The octupole polarizability of a state bound exactly at threshold, in two dimensions

One particle moves in the 2D continuum with H = −½∇² + V and V = (72r² − 12)/(1 + r²)². The positive function ψ = (1 + r²)⁻⁶ solves Hψ = Eψ with E = 0, and so is the ground state. For W = r³ cos 3φ, bound α = 2⟨Wψ|(H − E)⁻¹|Wψ⟩/⟨ψ|ψ⟩ from both sides, using only averages in ψ. Bounds are rounded outwards. Widths are taken from the printed bounds; other table entries, intermediate steps and diagnostics use unrounded values.

As an exception, percentages come from the printed numbers.

The density ψ² has ⟨r⁴⟩ = 1/45, ⟨r⁶⟩ = 1/120 and ⟨r⁸⟩ = 1/210. With u = rψ′/ψ, ⟨u²r⁴⟩ = 16/65, ⟨u²r⁶⟩ = 2/13 and ⟨u²r⁸⟩ = 12/91, and by parts ⟨2urᵏ⟩ = −(k + 2)⟨rᵏ⟩. The angular factor Y = cos 3φ has mean square 1/2, and −r²∇²Y = 9Y.

For a trial response Fψ, the energy above E is ½⟨|∇F|²⟩, so Hylleraas's principle reads α ≥ ⟨4FW − |∇F|²⟩. With F = f(r)Y this is (1/2)⟨4fr³ − f′² − 9f²/r²⟩. The best multiple of r³ gives Kirkwood's α ≥ (1/2)×(1/60)²/(2/5) = 1/2880 ≈ 0.0003472. Adding r⁵ gives the matrix [2/5, 1/5; 1/5, 17/105] and source v = (1/60, 1/105), so f = 5r³/156 + r⁵/52 and α ≥ (1/2)×(47/65520) = 47/131040 ≈ 0.00035866.

From above, take any flow J that carries the induced charge, −∇·(ψ²J) = 2ψ²W. Then ⟨4FW − |∇F|²⟩ = ⟨|J|² − |J − ∇F|²⟩, so α ≤ ⟨|J|²⟩ (Thomson's principle), with no need for a gap. For J = aY r̂ + br∇Y, any a(r) fixes 9b = 2r⁴ + ra′ + (1 + 2u)a, and α ≤ (1/2)⟨a² + 9b²⟩. A purely angular flow gives α ≤ (2/9)⟨r⁸⟩ = 1/945 ≈ 0.001059. For a = cr², the bound is (1/18)[2/105 − 2×(1/12)c + Bc²], with B = 4×(16/65) − 18×(1/45) = 38/65. At c = 65/456 it is α ≤ 1373/3447360 ≈ 0.0003983. Two terms have B = [38/65, 11/39; 11/39, 97/455] and the source 5v, so a = 5r²/52 + 5r⁴/52 and α ≤ 47/131040 ≈ 0.00035867.

With n terms on each side (powers 3, 5, 7, 9, … in f, and one lower in a):
n | ms | α ≥ | α ≤ | width/α
1 | 0.6 | 0.000347 | 0.000399 | 14%
2 | 1 | 47/131040 | 47/131040 | 0

The bounds meet, so J = ∇F and α is exact. Kirkwood's value, 1/2880, is 3.2% too low. The continuum starts at E itself, so no bound that divides by a gap applies.